Two strictly correlated electrons in a Gaussian dot with a dome-shaped core

In the continuous plane, two electrons have a density ρ that is the sum of a part ∝ (1 − r²/4)² for r < 2, holding 0.5, and a part ∝ exp(−r²/25), holding 1.5. Pairs at distance d repel with w = exp(−d/5)/d. V is the least mean repulsion of any plan, a joint distribution of the two positions with density ρ.

Bounds on the repulsion are rounded outwards (lower ones down, upper ones up). Gaps come from the printed numbers.

The distance is at most r₁ + r₂, with equality on opposite sides of the centre. Its mean is therefore at most ∫rρ ≈ 0.5·(32/35) + 1.5·4.431 ≈ 7.104, and as w is falling and convex, V ≥ w(∫rρ) ≥ 0.0339. Convexity also makes it best to match small radii with large ones, since swapping partners brings two distances closer together whenever one pair has both larger radii. With N(r) the mean number within r, the optimal plan has N(r₁) = t and N(r₂) = 2 − t, for t uniform in (0, 1). The two radii meet at r = 3.18.

To bound its energy, cut t into K equal slices. Since w is convex, a pair's mean repulsion in a slice is at least w at its mean distance (Jensen), and at most the chord of w there, drawn across all distances that the positions' ranges allow (w at the least, if they are unbounded). For K = 5, with the chords from unrounded radii:
t | inner radius | outer radius | mean distance | repulsion ≥ | ≤
0 to 0.2 | 0 to 0.718 | 7.10 to ∞ | 0.4672 + 8.583 | 0.0180 | 0.0341
0.2 to 0.4 | 0.718 to 1.10 | 5.75 to 7.10 | 0.910 + 6.37 | 0.0320 | 0.0337
0.4 to 0.6 | 1.10 to 1.53 | 4.79 to 5.75 | 1.30 + 5.25 | 0.0411 | 0.0427
0.6 to 0.8 | 1.53 to 2.36 | 3.96 to 4.79 | 1.9150 + 4.3684 | 0.0452 | 0.0477
0.8 to 1 | 2.36 to 3.18 | 3.18 to 3.96 | 2.781 + 3.574 | 0.0441 | 0.0464

Averaging over the slices, with the last upper bound standing for V in gap/V:
K | V ≥ | V ≤ | gap/V | time
1 | 0.0339 | 0.1662 | 363% | <0.01 s
2 | 0.0353 | 0.0628 | 76% | <0.01 s
5 | 0.03608 | 0.04092 | 13% | <0.01 s
20 | 0.03637 | 0.03681 | 1.2% | 0.02 s
100 | 0.036406 | 0.036440 | 0.093% | 0.09 s
500 | 0.0364091 | 0.0364123 | 0.0088% | 0.5 s

The dual certificate is the Kantorovich potential u, with u′(r) = w′(r + f), where f is the partner's radius, and u(∞) = 0. Then u(r₁) + u(r₂) − w(d) is greatest on the plan, where it equals 0.1248, so V = ∫ρu − 0.1248. Uncertified values:
r | N(r) | f | w(r + f) | u(r) | u(f)
0.15 | 0.010 | 11.222 | 0.0090 | 0.1246 | 0.0093
0.34 | 0.049 | 9.25 | 0.0153 | 0.1239 | 0.0163
0.61 | 0.149 | 7.60 | 0.0236 | 0.1222 | 0.0262
0.91 | 0.300 | 6.346 | 0.0323 | 0.1194 | 0.0377
1.2 | 0.453 | 5.47 | 0.0395 | 0.1158 | 0.0484
1.5 | 0.587 | 4.84 | 0.0444 | 0.1114 | 0.0578
2.1 | 0.743 | 4.193 | 0.0451 | 0.1016 | 0.0684
2.8 | 0.904 | 3.56 | 0.0441 | 0.0904 | 0.0785
3.4 | 1.055 | 2.965 | 0.0440 | 0.0810 | 0.0878
4.4 | 1.309 | 1.85 | 0.0458 | 0.0650 | 0.1056
5.7 | 1.591 | 1.11 | 0.0376 | 0.0454 | 0.1170
7.6 | 1.851 | 0.609 | 0.0236 | 0.0262 | 0.1222